Casimir bounds for spins 2 on an octagonal prism

All 16 sites have spin s = 2. H = Σ J Sᵢ·Sⱼ over 24 bonds:
J = 2 on 1–9, 2–10, 3–11, 4–12, 5–13, 6–14, 7–15, 8–16
J = 1 on 1–2, 1–8, 2–3, 3–4, 4–5, 5–6, 6–7, 7–8, 9–10, 9–16, 10–11, 11–12, 12–13, 13–14, 14–15, 15–16
Bound E₀, the lowest of its 1.5×10¹¹ energies, by splitting H into solvable pieces.

Bounds, including those in the coupled state's steps, are rounded outwards (lower ones down, upper ones up). Gaps, the slack and its shares come from the printed numbers.

If H is a sum of pieces, E₀ is at least the sum of their lowest eigenvalues. S(A) sums the spins on the sites A, so S(A)² = Σ s(s+1) + 2Σ Sᵢ·Sⱼ. Two such spins of sizes a and b, coupled to c (written a ⊗ b → c), have S(A)·S(B) = [c(c+1) − a(a+1) − b(b+1)]/2. Images are under the 32 symmetries generated by (2 8)(3 7)(4 6)(10 16)(11 15)(12 14), (1 2 3 4 5 6 7 8)(9 10 11 12 13 14 15 16) and (1 9)(2 10)(3 11)(4 12)(5 13)(6 14)(7 15)(8 16).

Minimizing each bond, E₀ ≥ −16×2×(2 + 1) − 8×2×2×(2 + 1) = −192. That would need S₁·S(2,8,9) = −3×6 = −18, below its minimum −14.

A star is a site with some of its neighbours. A linear program shares the couplings among stars:
  0.5 S₁·S(2,9) ≥ −0.5×2×(4 + 1) = −5 [32 images]
Pairs in several pieces get their full J: 2×0.5 = 1 on 1–2; 4×0.5 = 2 on 1–9 (and pairs equivalent by symmetry). So E₀ ≥ −32×5 = −160. Bicliques such as S(1,10)·S(2,9) gain nothing.

Any state's mean energy bounds E₀ from above. A collinear state with 2, 4, 6, 8, 9, 11, 13, 15 down satisfies every bond and gives −8×8 − 16×4 = −128. In a coupled state Sᵢ acts as gᵢS(A) (projection theorem), with g = 1 at first. Joining A to B adds the energy K times the product S(A)·S(B), where K = Σ J gᵢgⱼ over the bonds between them:
  Align S(1,3,10) to 6: g = 1/3.
  Align S(4,8,9,11) to 8: g = 1/4.
  Align S(5,12,14) to 6: g = 1/3.
  S(1,3,10) with S₂, 6 ⊗ 2 → 4: product (20 − 42 − 6)/2 = −14, K = 2×1×(1/3) + 2×(1/3) = 4/3, energy −56/3; g scales by (42 − 14)/20 = 7/5 and −2/5.
  S(5,12,14) with S₁₃, 6 ⊗ 2 → 4: product (20 − 42 − 6)/2 = −14, K = 2×(1/3) + 2×1×(1/3) = 4/3, energy −56/3; g scales by (42 − 14)/20 = 7/5 and −2/5.
  S(5,12,13,14) with S₇, 4 ⊗ 2 → 6: product (42 − 20 − 6)/2 = 8, K = 0, energy 0; g scales by (20 + 8)/42 = 2/3 and 1/3.
  S(5,7,12,13,14) with S₆, 6 ⊗ 2 → 4: product (20 − 42 − 6)/2 = −14, K = 1×(14/45) + 1×(1/3) + 2×(14/45) = 19/15, energy −266/15; g scales by (42 − 14)/20 = 7/5 and −2/5.
  S(5,6,7,12,13,14) with S₁₆, 4 ⊗ 2 → 6: product (42 − 20 − 6)/2 = 8, K = 0, energy 0; g scales by (20 + 8)/42 = 2/3 and 1/3.
  S(1,2,3,10) with S(4,8,9,11), 4 ⊗ 8 → 4: product (20 − 20 − 72)/2 = −36, K = 4×1×(1/4)×(7/15) + 2×2×(1/4)×(7/15) = 14/15, energy −33.6; g scales by (20 − 36)/20 = −4/5 and 9/5.
  S(5,6,7,12,13,14,16) with S₁₅, 6 ⊗ 2 → 4: product (20 − 42 − 6)/2 = −14, K = 2×(14/45) + 1×(196/675) + 1×(1/3) = 841/675, energy < −17.442; g scales by (42 − 14)/20 = 7/5 and −2/5.
  S(1,2,3,4,8,9,10,11) with S(5,6,7,12…16), 4 ⊗ 4 → 0: product (0 − 20 − 20)/2 = −20, K = 2×1×(1372/3375)×(9/20) + 2×(1372/3375)×(9/20) + 1×(98/225)×(9/20) + 2×(9/20)×(7/15) + 1×(9/20)×(7/15) > 1.55773, energy < −31.154.
So E₀ ≤ −2×56/3 − 266/15 − 33.6 − 17.442 − 31.154 < −137.26, with S = 0.

method | certified E₀ | relative gap to −146.76
24 bonds | ≥ −192.00 | 31%
+ 64 stars | ≥ −160.00 | 9.0%
+ 8 bicliques | ≥ −160.00 | 9.0%
+ mixtures of S(A)², S(B)², S(A)·S(B) on pairs, ≤ 6 connected sites, stars or bicliques (<0.1 s) | ≥ −160.00 | 9.0%
SDP, ⟨O†O⟩ ≥ 0 for O linear in the spins (9 moments, <0.1 s) | ≥ −192.01 | 31%
SDP, O quadratic (296 moments, 0.6 s) | ≥ −147.26 | 0.34%
collinear | ≤ −128.00 | 13%
coupled | ≤ −137.26 | 6.5%
matrix-product state (80 multiplets kept, S = 0, 4 s) | ≤ −146.76 | 0

Uncertified ⟨Sᵢ·Sⱼ⟩, averaged over images, in the matrix-product state (coupled state in brackets): −4.19 (−4.29) on 1–2, −4.99 (−4.29) on 1–9. The last split's slack, −146.76 + 160 = 13.24, divides among its pieces by how far their means in that state (from unrounded correlations) exceed their minima:
piece | mean | minimum | share with images
0.5 S₁·S(2,9) | −4.586 | −5 | 100%